The order of the low levels of LiH₄⁵⁺ (trigonal bipyramid, R = 1.5 bohr)

Two electrons move in the continuum around fixed nuclei: Li and H(1) are the poles of a trigonal bipyramid with every edge R, and H(2), H(3) and H(4) go round its equator, where R = 1.5. In atomic units Ĥ = h₁ + h₂ + 1/r₁₂, with h = −∇²/2 − 3/r_Li − 1/r_H(1) − 1/r_H(2) − 1/r_H(3) − 1/r_H(4). Energies omit the nuclear repulsion, 6·1/1.5 + 3·3/1.5 + 3/2.449 ≈ 11.225. The point group is C3v, with Li at (0, 0, 0.87), H(1) at (0, 0, −1.57) and H(2) at (0.87, 0, −0.35) and the others placed by symmetry. Levels are numbered 1¹A₁, 2¹A₁, … in each sector. How much of their order can be proved?

Bounds are rounded outwards (lower ones down, upper ones up). Gaps come from the printed numbers.

The states of h below −1.24 are counted by the eigenvalues above 1 of its Birman–Schwinger kernel. Expanding that in 1925 Sturmians, with a bound on the rest, shows that eigenvalue number 28 is at most 0.967, so there are only 27: 10×a₁ + 8×e + a₂. Gaussian orbitals |i⟩ approximate those, and 3×e + 4×a₁ more allow for correlation. Bounds on their residuals prove h ≥ Σ eᵢ|i⟩⟨i| − 1.24(1 − P), where P projects on all 37. These are the main ones used below, with their radius about the centre of charge, their mean inverse distance from each kind of centre (which shows where they sit) and their e:

orbital | √⟨r²⟩ | ⟨1/r_Li⟩ | ⟨1/r_H(1)⟩ | ⟨1/r_H(2)⟩ | e
1a₁ | 0.990 | 2.93 | 0.43 | 0.70 | −6.961
2a₁ | 1.13 | 0.90 | 0.81 | 1.01 | −4.601
1e | 1.36 | 0.78 | 0.54 | 0.87 | −3.647
3a₁ | 1.71 | 0.67 | 1.24 | 0.69 | −3.062
4a₁ | 2.0 | 0.85 | 0.36 | 0.51 | −2.778
2e | 1.8 | 0.73 | 0.52 | 0.65 | −2.548
3e | 2.0 | 0.53 | 0.46 | 0.60 | −2.239
5a₁ | 2.4 | 0.56 | 0.46 | 0.51 | −2.180
4e | 2.8 | 0.45 | 0.38 | 0.47 | −1.906

Without repulsion a configuration has its bare energy, the sum of its e. A state with an electron outside P is only known to lie above −6.961 − 1.24 = −8.201, a ceiling on every bound from these orbitals. Bazley's projection restores part of the repulsion: by Cauchy–Schwarz, 1/r₁₂ is at least the operator that is (Q r₁₂ Q)⁻¹ on a set Q of configurations and 0 elsewhere, so that replacement lowers every level. Here Q holds all 1369 products, and the true Ĥ in the same space gives upper bounds (57 s). Each gap is relative to the level's distance below the one-electron ion at −6.960.

level | leading configuration (uncertified) | its bare energy | lower | upper | gap
1¹A₁ | (1a₁)² 94% | −6.961 − 6.961 = −13.922 | −12.396 | −12.265 | 2.5%
1³A₁ | 1a₁ 2a₁ 98% | −6.961 − 4.601 = −11.562 | −10.897 | −10.887 | 0.25%
2¹A₁ | 1a₁ 2a₁ 91% | −6.961 − 4.601 = −11.562 | −10.743 | −10.688 | 1.5%
1³E | 1a₁ 1e 98% | −6.961 − 3.647 = −10.608 | −9.928 | −9.914 | 0.47%
1¹E | 1a₁ 1e 95% | −6.961 − 3.647 = −10.608 | −9.873 | −9.848 | 0.87%
2³A₁ | 1a₁ 3a₁ 96% | −6.961 − 3.062 = −10.023 | −9.484 | −9.469 | 0.60%
3¹A₁ | 1a₁ 3a₁ 91% | −6.961 − 3.062 = −10.023 | −9.415 | −9.368 | 2.0%
3³A₁ | 1a₁ 4a₁ 94% | −6.961 − 2.778 = −9.739 | −9.111 | −9.098 | 0.61%
4¹A₁ | 1a₁ 4a₁ 87% | −6.961 − 2.778 = −9.739 | −9.050 | −9.018 | 1.6%
2³E | 1a₁ 2e 94% | −6.961 − 2.548 = −9.509 | −8.900 | −8.877 | 1.2%
2¹E | 1a₁ 2e 89% | −6.961 − 2.548 = −9.509 | −8.857 | −8.815 | 2.3%
3³E | 1a₁ 3e 96% | −6.961 − 2.239 = −9.200 | −8.705 | −8.691 | 0.81%
3¹E | 1a₁ 3e 96% | −6.961 − 2.239 = −9.200 | −8.703 | −8.687 | 0.93%
4³A₁ | 1a₁ 5a₁ 92% | −6.961 − 2.180 = −9.141 | −8.663 | −8.651 | 0.71%
5¹A₁ | 1a₁ 5a₁ 83% | −6.961 − 2.180 = −9.141 | −8.638 | −8.611 | 1.6%
4³E | 1a₁ 4e 97% | −6.961 − 1.906 = −8.867 | −8.460 | −8.433 | 1.8%
4¹E | 1a₁ 4e 95% | −6.961 − 1.906 = −8.867 | −8.453 | −8.420 | 2.3%

The same calculation puts every other level at −8.380 or above, so exactly 5·1 + 4·2 + 4·3 + 4·6 = 49 states lie lower, counting each level's spin and spatial degeneracy. The proved order is 1¹A₁ < 1³A₁ < 2¹A₁ < 1³E < 1¹E < 2³A₁ < 3¹A₁ < 3³A₁ < 4¹A₁ < 2³E < 2¹E < {3³E, 3¹E} < 4³A₁ < 5¹A₁ < {4³E, 4¹E}, with overlapping enclosures in braces.

Separate Temple–Lehmann bounds with correlated Gaussians narrow 1¹A₁ to [−12.274953, −12.274811], 1³A₁ to [−10.888308, −10.887959], 2¹A₁ to [−10.6962, −10.6940] and 1³E to [−9.91783, −9.91649].

Where one configuration makes up at least half of both a triplet and a singlet of the same symmetry, the best of these enclosures test Hund's rule. The means are those of the pure configuration in each spin:

configuration | levels | ⟨r₁₂⟩ | ⟨1/r₁₂⟩ | singlet − triplet | lower level
1a₁ 2a₁ | 1³A₁, 2¹A₁ | 1.63, 1.50 | 0.699, 0.911 | [0.191759, 0.194308] | triplet
1a₁ 1e | 1³E, 1¹E | 1.60, 1.50 | 0.724, 0.834 | [0.04349, 0.06983] | triplet
1a₁ 3a₁ | 2³A₁, 3¹A₁ | 2.17, 2.12 | 0.571, 0.674 | [0.054, 0.116] | triplet
1a₁ 4a₁ | 3³A₁, 4¹A₁ | 1.74, 1.69 | 0.678, 0.818 | [0.048, 0.093] | triplet
1a₁ 2e | 2³E, 2¹E | 1.85, 1.80 | 0.661, 0.748 | [0.020, 0.085] | triplet
1a₁ 3e | 3³E, 3¹E | 2.15, 2.15 | 0.532, 0.543 | [−0.012, 0.018] | undecided
1a₁ 5a₁ | 4³A₁, 5¹A₁ | 2.38, 2.37 | 0.510, 0.550 | [0.013, 0.052] | triplet
1a₁ 4e | 4³E, 4¹E | 2.73, 2.72 | 0.442, 0.463 | [−0.020, 0.040] | undecided